Ising model on the rectangular lattice: how to share the energy among clusters

The infinite rectangular lattice consists of the integer points (x, y), with metric R² = x² + 2y². Each site has a spin σ = ±1, and H = Σ J σᵢσⱼ − Σ h σᵢ, counting each pair once, with couplings labelled by symmetry class.

class | R² | example | pairs per site
1 | 1 | (0,0) to (1,0) | 1
2 | 2 | (0,0) to (0,1) | 1
3 | 3 | (0,0) to (1,1) | 2
5 | 6 | (0,0) to (2,1) | 2

Bound the ground-state energy per site, E₀, for (J₁, J₂, J₃, J₅, h) = (3, 2, 1, −1, 11), (12, 6, 1, −2, 9) and (3, −1, 2, 2, 14).

With spatial averages M = ⟨σ⟩ and C = ⟨σᵢσⱼ⟩, the energy per site is E = J₁C₁ + J₂C₂ + 2J₃C₃ + 2J₅C₅ − hM. If a cluster's energy ε averages to E over its symmetry images, then E₀ ≥ min ε. Equal shares divide each coefficient by the number of such terms in the cluster. Optimized shares, from a linear program, move weight between terms that are congruent under the lattice's symmetries. Consistent marginals also allow differences of congruent products that are not in H, which average to zero too. Every bound is checked exactly on all states. The clusters need not be nested, and a site's letter also stands for its value.

sites | cluster | terms in M, C₁, C₂, C₃, C₅ | states up to symmetry
4 | a (−1,0), b (0,0), c (0,1), d (1,1) | 4, 2, 1, 2, 1 | 10
6 | a (0,0), b (1,0), c (2,0), d (0,1), e (1,1), f (2,1) | 6, 4, 3, 4, 2 | 24
8 | a (0,−1), b (1,−1), c (−1,0), d (0,0), e (1,0), f (2,0), g (0,1), k (1,1) | 8, 5, 4, 8, 4 | 88
9 | a (0,0), b (1,0), c (2,0), d (0,1), e (1,1), f (2,1), g (0,2), k (1,2), l (2,2) | 9, 6, 6, 8, 4 | 168
12 | a (0,−1), b (−2,0), c (−1,0), d (0,0), e (1,0), f (2,0), g (−2,1), k (−1,1), l (0,1), m (1,1), o (2,1), p (0,2) | 12, 8, 7, 12, 10 | 1120

The 6-site cluster can be checked by hand. The table below lists its states up to symmetry, with their sums of the terms in M, C₁, C₂, C₃, C₅, and their energies.
For (3, 2, 1, −1, 11), equal shares for (M, C₁, C₂, C₃, C₅) are (−11/6, 3/4, 2/3, 1/2, −1), which gives ε₁ ≥ −26/3. Adding (7/48)(a + c + d + f) − (7/24)(b + e) + (7/48)(ad + cf) − (7/24)be, which averages to 0, gives ε₁′ ≥ −15/2.
For (12, 6, 1, −2, 9), equal shares are (−3/2, 3, 2, 1/2, −2), which gives ε₂ ≥ −15. Adding (3/8)(a + c + d + f) − (3/4)(b + e), which averages to 0, gives ε₂′ ≥ −12.
For (3, −1, 2, 2, 14), equal shares are (−7/3, 3/4, −1/3, 1, 2), which gives ε₃ ≥ −29/3. Adding −(1/12)(a + c + d + f) + (1/6)(b + e), which averages to 0, gives ε₃′ ≥ −28/3.

abcdef | sums of its terms | 12ε₁ | 4ε₁′ | 2ε₂ | 4ε₂′ | 12ε₃ | 3ε₃′
++++++ | 6, 4, 3, 4, 2 | −72 | −24 | 14 | 28 | −48 | −12
+++++− | 4, 2, 1, 2, 0 | −50 | −19 | 6 | 9 | −74 | −18
++++−+ | 4, 0, 1, 0, 2 | −104 | −30 | −16 | −26 | −68 | −18
++++−− | 2, 2, −1, −2, 0 | −46 | −13 | 0 | 3 | −58 | −15
+++−+− | 2, 0, −1, 0, −2 | −28 | −14 | −2 | −10 | −100 | −24
+++−−− | 0, 4, −3, −4, −2 | 12 | 4 | 16 | 32 | −48 | −12
++−++− | 2, 0, 3, 0, −2 | 4 | −1 | 14 | 22 | −116 | −28
++−+−+ | 2, −2, −1, 2, 0 | −58 | −17 | −20 | −37 | −46 | −12
++−+−− | 0, 0, 1, 0, −2 | 32 | 13 | 12 | 24 | −52 | −13
++−−++ | 2, 0, −1, 0, 2 | −76 | −30 | −18 | −42 | −4 | 0
++−−+− | 0, −2, 1, −2, 0 | −22 | −12 | −10 | −29 | −46 | −10
++−−−+ | 0, 0, −3, 0, 2 | −48 | −16 | −20 | −40 | 60 | 15
++−−−− | −2, 2, −1, −2, 0 | 42 | 14 | 12 | 21 | 54 | 14
+−++−+ | 2, −4, 3, −4, 2 | −104 | −30 | −30 | −48 | −104 | −28
+−++−− | 0, −2, 1, −2, 0 | −22 | −5 | −10 | −11 | −46 | −13
+−+−+− | 0, −4, −3, 4, −2 | −12 | −4 | −24 | −48 | −24 | −6
+−+−−− | −2, 0, −1, 0, −2 | 60 | 20 | 10 | 26 | 12 | 2
+−−+−− | −2, 0, 3, 0, −2 | 92 | 33 | 26 | 58 | −4 | −2
+−−−+− | −2, −2, −1, 2, 0 | 30 | 10 | −8 | −19 | 66 | 17
+−−−−+ | −2, 0, −1, 0, 2 | 12 | 4 | −6 | −6 | 108 | 26
+−−−−− | −4, 2, 1, 2, 0 | 126 | 42 | 30 | 63 | 150 | 37
−+−−+− | −2, −4, 3, −4, 2 | −16 | −10 | −18 | −48 | 8 | 4
−+−−−− | −4, 0, 1, 0, 2 | 72 | 24 | 8 | 10 | 156 | 40
−−−−−− | −6, 4, 3, 4, 2 | 192 | 64 | 50 | 100 | 288 | 72

For (3, 2, 1, −1, 11), take σ = −1 only where x + 2y ≡ 0 mod 4 (4-site cell). Its moments (M, C₁, C₂, C₃, C₅) are (1/2, 0, 0, 0, 1), so E₀ ≤ −15/2. The table gives a lowest state of each cluster under equal shares, and its lower bounds. Gaps, in brackets, are relative to the ordering energy (a uniformly random configuration’s energy minus this one’s), 15/2. Consistent marginals gain nothing over optimized shares on these clusters.

sites | lowest state | equal | optimized
4 | ++−+ | −19/2 (27%) | −8 (6.7%)
6 | ++++−+ | −26/3 (16%) | −15/2
8 | +++−−+++ | −89/10 (19%) | −15/2
9 | ++++−++++ | −80/9 (19%) | −15/2
12 | ++−+−++−+−++ | −26/3 (16%) | −15/2

So E₀ = −15/2. On 4 sites equal shares pick ++−+, which, averaged over the cluster's symmetries, gives ⟨b⟩ = 0 but ⟨a⟩ = 1, although these are congruent.

For (12, 6, 1, −2, 9), take σ = −1 only where x + y ≡ 0 mod 2 (2-site cell). Its moments are (0, −1, −1, 1, −1), so E₀ ≤ −12. Gaps, in brackets, are relative to the ordering energy, 12. Consistent marginals gain nothing over optimized shares on these clusters.

sites | lowest state | equal | optimized
4 | ++−+ | −29/2 (21%) | −41/3 (14%)
6 | +−++−+ | −15 (25%) | −12
8 | +−+−+++− | −289/20 (20%) | −12
9 | +−++−++−+ | −15 (25%) | −12
12 | ++−+−++−+−++ | −15 (25%) | −12

So E₀ = −12.

For (3, −1, 2, 2, 14), take σ = −1 only where x ≡ 0 mod 3 (3-site cell). Its moments are (1/3, −1/3, 1, −1/3, −1/3), so E₀ ≤ −28/3. Gaps, in brackets, are relative to the ordering energy, 28/3. Consistent marginals gain nothing over optimized shares on these clusters.

sites | lowest state | equal | optimized
4 | +++− | −12 (29%) | −28/3
6 | ++−++− | −29/3 (3.6%) | −28/3
8 | ++−++−++ | −57/5 (22%) | −28/3
9 | +++−+−+++ | −94/9 (12%) | −28/3
12 | −++−++++−++− | −47/5 (0.71%) | −28/3

So E₀ = −28/3.

The linear programs for the two largest clusters took 0.07 s on 9 sites and 0.6 s on 12 sites.